Bounds on the magnetization curve of the mixed-spin (1/2, 1) Heisenberg antiferromagnet on a partly bond-decorated hexaboride net, J = (1/4, 1)

Spins 1/2 (A sites) and 1 (B sites) sit on the infinite hexaboride net with an extra site on each bond of one kind. Its 3D cell has nine sites (A1 to A6, B1 to B3), and B1(1,0,0) is B1 shifted by (1,0,0) cells. Each cell's 18 bonds form two symmetry classes:
class 1, J₁ = 1/4: A1–A2, A1–A4, A1–A5, A1–A6, A2–A3, A2–A4, A2–A6, A3–A4, A3–A5, A3–A6, A4–A5, A5–A6 (original bonds, making octahedra)
class 2, J₂ = 1: A1–B1(1,0,0), A2–B3(0,0,−1), A3–B1, A4–B2, A5–B3, A6–B2(0,1,0) (making three-site paths)
H = Σ J Sᵢ·Sⱼ − h Σ Sᶻᵢ counts each bond once, with ħ = 1. Bound the ground-state energy per site e at every h ≥ 0, and the field h* at which all spins become polarized.

Decimal bounds and ranges are rounded outwards (lower ends down, upper ends up). Gaps come from the rounded bounds.

Let c₁, c₂ be the mean of ⟨S·S⟩ over each class, and m that of ⟨Sᶻ⟩, which by site letter is m = (2/3)m(A) + (1/3)m(B). Then e = (1/3)c₁ + (2/3)c₂ − hm. A piece with total spin T has Tᶻ ≤ T, so any rising line under its levels, plotted against T, is an operator inequality in Tᶻ. Averaged over the piece's symmetry copies, it holds for these means in any state. S₁, S₂, … are a piece's spins as listed, and a sum of spins shares its letter with its quantum number.

The bond A1–A2 has levels −3/4, 1/4 at T = 0, 1, so c₁ ≥ max[−3/4, 2m(A) − 3/4].
The bond A1–B1(1,0,0) has levels −1, 1/2 at T = 1/2, 3/2, so c₂ ≥ max[−1, (3/2)m(A) + (3/2)m(B) − 7/4].
(a) On the two-arm star {B1, A3, A1(−1,0,0)}, K = S₂+S₃ and T = S₁+K give S₁·K = (1/2)T(T+1) − (1/2)K(K+1) − 1. Its lowest level for each T is −2, −1, 1 at T = 0, 1, 2, and Tᶻ averages to 2m(A) + m(B). So
  2c₂ ≥ max[−2, 2m(A) + m(B) − 2, 4m(A) + 2m(B) − 3].
(b) On the square pyramid {A1, A2, A5, A4, A6}, K = S₂+S₃, L = S₄+S₅ and T = S₁+K+L give S₁·K + S₁·L + K·L = (1/2)T(T+1) − (1/2)L(L+1) − (1/2)K(K+1) − 3/8. Its lowest level for each T is −2, −1/2, 2 at T = 1/2, 3/2, 5/2, and Tᶻ averages to 5m(A). So
  8c₁ ≥ max[−2, (15/2)m(A) − 11/4, (25/2)m(A) − 17/4].
(c) On the tailed triangle {A1, B1(1,0,0), A2, A4}, K = S₃+S₄, L = S₂+K and T = S₁+L give 2S₁·L + S₃·S₄ = T(T+1) − L(L+1) + (1/2)K(K+1) − 3/2. Its lowest level for each T is −11/4, −11/4, 9/4 at T = 1/2, 3/2, 5/2, and Tᶻ averages to 3m(A) + m(B). So
  5c₁ + 2c₂ ≥ max[−11/4, 15m(A) + 5m(B) − 41/4].

Minimizing e under these, with c₁ ≤ 1/4, c₂ ≤ 1/2, |m(A)| ≤ 1/2 and |m(B)| ≤ 1, gives a broken line:
h | optimal c₁, c₂ | optimal m(A), m(B) | e ≥
0 to 4/5 | −3/20, −1 | −1/2, 1 | −43/60
4/5 to 1 | −1/4, −3/4 | −1/6, 5/6 | −7/12 − (1/6)h
1 to 13/8 | −1/4, −11/20 | 1/10, 7/10 | −9/20 − (3/10)h
13/8 to 37/16 | −3/16, −1/2 | 1/6, 2/3 | −19/48 − (1/3)h
37/16 to 121/48 | −1/16, −1/10 | 3/10, 4/5 | −7/80 − (7/15)h
above 121/48 | 1/4, 1/2 | 1/2, 1 | 5/12 − (2/3)h
As e is concave in h, and its slope is at least −2/3, only the corners need proof, each by a positive combination of the inequalities. For example:
  h = 0: e = (8/15)c₂ + (1/15)(5c₁ + 2c₂) ≥ −8/15 − 11/60 = −43/60
  h = 13/8: e = (5/48)(2c₂ − 3m(A) − 3m(B)) + (11/48)(2c₂ − 2m(A) − m(B)) + (1/48)(16c₁ − 15m(A)) ≥ −35/96 − 11/24 − 11/96 = −15/16
  h = 121/48: e = (25/144)(2c₂ − 3m(A) − 3m(B)) + (23/72)(c₂ − 2m(A) − m(B)) + (1/48)(16c₁ − 25m(A)) ≥ −175/288 − 23/48 − 17/96 = −91/72

Trial states give upper bounds. In the cone state the spins have azimuth 0° at A1, 240° at A2, 0° at A3, 120° at A4, 240° at A5, 120° at A6, 180° at B1, 300° at B2, 60° at B3 in every cell, and one polar angle θ. So e ≤ −(3/8) sin²θ + (5/12) cos²θ − (2/3)h cos θ, which is least at cos θ = (8/19)h, up to 1.
State 1 has all spins up: c₁ = 1/4, c₂ = 1/2 and m = 2/3, so e ≤ 5/12 − (2/3)h.

The pieces are added one at a time below. Gaps are relative to 0.3750, the size of the trial energy at h = 0. The last column is what the inequalities allow once e is at most the trial energy, before that is rounded.
h | e ≥ from bonds | with (a) | with (b) | with (c) | e ≤ | gap | m over its saturated value
0 | −0.9167 | −0.9167 | −0.7500 | −0.7167 | −0.3750 (cone) | 91% | ≤ 0.52
0.5 | −1.0000 | −0.9167 | −0.7500 | −0.7167 | −0.4100 (cone) | 82% | ≤ 0.63
1 | −1.0834 | −0.9167 | −0.7500 | −0.7500 | −0.5153 (cone) | 63% | ≤ 0.74
1.5 | −1.1667 | −1.0417 | −0.9000 | −0.9000 | −0.6907 (cone) | 56% | ≤ 0.85
2 | −1.2500 | −1.1667 | −1.0625 | −1.0625 | −0.9364 (cone) | 34% | 0.27 to 0.95
2.5 | −1.4167 | −1.3056 | −1.2542 | −1.2542 | −1.2500 (state 1) | 1.1% | 0.66 to 1.00

Above h = 121/48 the lower bound equals the polarized state's energy, so h* ≤ 121/48. The cone is lower than that state up to h = 19/8. Small tilts εu, with u = 3, 0, 3, −3, 0, −3, −2, 2, 0 on A1, A2, A3, A4, A5, A6, B1, B2, B3, do better. As Σ(uᵢ − uⱼ)² is 216 and 100 by class, they change a cell's energy by ε²/2 times hΣSᵢuᵢ² − ΣJSᵢSⱼ(uᵢ − uⱼ)² = 26h − 127/2, which is negative for h < 127/52. So 2.442 ≤ h* ≤ 2.521.